Certifying the spin gap of [6]dendralene in the Pariser–Parr–Pople model

The molecule is C₁₂H₁₄, with the SMILES C=CC(=C)C(=C)C(=C)C(=C)C=C. Its 12 carbons, numbered in that order, have one π orbital each, and the 11 bonds are 1–2–3–4, 5–6, 7–8, 9–10, 11–12, 3–5, 5–7, 7–9 and 9–11. The Hamiltonian is H = −t Σ hᵢⱼ + U Σ nᵢ↑nᵢ↓ + Σ Vᵢⱼ(nᵢ − 1)(nⱼ − 1), where hᵢⱼ = Σσ (c†ᵢσ cⱼσ + h.c.) hops along a bond. Here t = 2.4 eV and U = 11.13 eV. The geometry is idealized as flat, with bonds of 1.4 Å and 120° angles; 1–2–3–5, 2–3–5–7, 3–5–7–9, 5–7–9–11 and 7–9–11–12 are trans. The last sum has each pair of atoms once. At r Å apart, Vᵢⱼ is the Mataga–Nishimoto form U/(1 + Ur/14.4) rounded to 0.01 eV, which at the shortest distances gives 5.35 eV at 1.40 Å, 3.87 eV at 2.425 Å and 3.52 eV at 2.80 Å.

For 12 π electrons in this finite lattice model, E(S) is the lowest energy with total spin S. Which spin lies lowest, and by how much?

Bounds are rounded outwards (lower ones down, upper ones up). Gaps and percentages come from the rounded numbers.

The Hückel levels are ±5.3928, ±4.3247, ±2.9928, ±1.9247, ±1.3319 and ±1.0681 eV, so 12 free electrons close a shell below a gap of 2.1362 eV. Atom by atom, the frontier orbitals are (0.21, 0.09, −0.17, −0.38, 0.21, 0.48, −0.21, −0.48, 0.17, 0.38, −0.09, −0.21) at −1.0681 eV and (0.21, −0.09, −0.17, 0.38, −0.21, 0.48, −0.21, 0.48, −0.17, 0.38, −0.09, 0.21) at 1.0681 eV. Atoms 1, 3, 6, 7, 10 and 11 form one sublattice, against six in the other, so Ovchinnikov's rule suggests S = 0. The table has the first four of the seven possible spins.

S | multiplets | free electrons | E(S) ≤ (Lanczos vector)
0 | 226,512 | −34.07 | −20.326
1 | 382,239 | −31.93 | −18.989
2 | 196,625 | −29.27 | −17.382
3 | 44,044 | −25.42 | −15.200

The trial states suggest Δ = E(1) − E(0) ≈ 1.337 eV, but a positive lower bound on Δ needs a lower bound on E(1) above −20.326 eV. We minimize ⟨H⟩ over moments for which ⟨A†B⟩ is a positive semidefinite matrix, and verify the dual solution in interval arithmetic. The sector enters as ⟨A†Z⟩ = 0 for Z = Σnᵢ − 12 and the total Sᶻ − S and S⁺, which annihilate a multiplet's top state. Moments are averaged over particle–hole conjugation and the symmetry (1↔12, 2↔11, 3↔9, 4↔10, 5↔7, 6↔8). Rung 0 draws A and B from 1, cᵢσ, nᵢ, nᵢ↑nᵢ↓, cᵢ↑cᵢ↓ and the spins Sᵢ, and each later rung adds a family, all together with adjoints, spin-rotated images and i ↔ j.

rung | added | moments | seconds | E(0) ≥ | E(1) ≥ | Δ ≥ | Δ ≤
0 | – | 171 and 294 | 0.2 | −34.070 | −31.934 | −11.608 | 15.081
1 | nᵢ↓cᵢ↑ on the 12 atoms | 222 and 396 | 0.2 | −23.243 | −22.463 | −2.137 | 4.254
2 | c†ᵢσ cⱼσ′ and cᵢσ cⱼσ′ on the 11 bonds | 436 and 906 | 1.5 | −21.438 | −20.485 | −0.159 | 2.449
3 | Sᶻᵢcⱼ↑ + S⁻ᵢcⱼ↓ on the 11 bonds | 592 and 1213 | 2.7 | −20.794 | −19.805 | 0.521 | 1.805
4 | nᵢcⱼ↑ on the 11 bonds | 830 and 1691 | 7.1 | −20.703 | −19.710 | 0.616 | 1.714
5 | c†ⱼ↓cᵢ↑cᵢ↓ on the 11 bonds | 1150 and 2333 | 13 | −20.635 | −19.594 | 0.732 | 1.646
6 | Sᶻᵢcₖ↑ + S⁻ᵢcₖ↓ on the 14 pairs i, k two bonds apart | 1683 and 3466 | 38 | −20.559 | −19.477 | 0.849 | 1.570

Rung 3 is the first to prove Δ > 0, and the last bracket is 54% as wide as the expected gap. For the other spins, rung 2 without the condition on S⁺ gives E(S) ≥ −18.763 eV for all S ≥ 2. So the ground state is a singlet, as the sublattice count suggested, and these bounds put every other spin at least 0.849 eV higher. The differences of each rung's two lower bounds, 0.780, 0.953, 0.989, 0.993, 1.041 and 1.082 eV from rung 1 on, are only estimates. At rung 4, a rotation-invariant mixture with only ⟨S²⟩ ≥ 2 has 830 moments and gives E(1) ≥ −20.691 eV, a loss of 0.981 eV. Keeping Sᶻ = 1 but dropping the condition on S⁺ gives −19.714 eV, a loss of 0.004 eV.

Some uncertified moments at rung 6, beside the symmetry-averaged trial states', are:

moment | S = 0, optimum | S = 0, trial | S = 1, optimum | S = 1, trial
⟨Sᶻ₁⟩ | 0.000 | 0.000 | 0.066 | 0.049
⟨Sᶻ₂⟩ | 0.000 | 0.000 | 0.006 | 0.001
⟨Sᶻ₃⟩ | 0.000 | 0.000 | 0.023 | 0.017
⟨Sᶻ₄⟩ | 0.000 | 0.000 | 0.171 | 0.159
⟨Sᶻ₅⟩ | 0.000 | 0.000 | 0.021 | 0.026
⟨Sᶻ₆⟩ | 0.000 | 0.000 | 0.213 | 0.249
⟨h₁₂⟩ | 1.578 | 1.589 | 1.459 | 1.513
⟨h₂₃⟩ | 0.738 | 0.714 | 0.843 | 0.783
⟨h₃₄⟩ | 1.442 | 1.473 | 1.163 | 1.208
⟨h₃₅⟩ | 0.715 | 0.669 | 0.868 | 0.837
⟨h₅₆⟩ | 1.440 | 1.481 | 1.113 | 1.058
⟨h₅₇⟩ | 0.729 | 0.679 | 0.878 | 0.895
electrons per orbital at −1.3319 | 1.771 | 1.774 | 1.561 | 1.596
electrons per orbital at −1.0681 | 1.717 | 1.729 | 1.306 | 1.282
electrons per orbital at 1.0681 | 0.283 | 0.271 | 0.694 | 0.718
electrons per orbital at 1.3319 | 0.229 | 0.226 | 0.439 | 0.404

For the plain Hubbard model on the same graph, in units of t, the first rungs give these lower bounds on Δ.

model | E(0) ≤ | E(1) ≤ | difference | rung 1 | rung 2 | rung 3 | rung 4 | rung 5
Hubbard, U = 1t | −11.488 | −10.757 | 0.731 | 0.409 | 0.465 | 0.588 | 0.620 | 0.658
Hubbard, U = 2t | −9.341 | −8.751 | 0.590 | −0.045 | 0.082 | 0.338 | 0.370 | 0.426
Hubbard, U = 4t | −6.422 | −6.021 | 0.401 | −0.573 | −0.371 | 0.053 | 0.078 | 0.119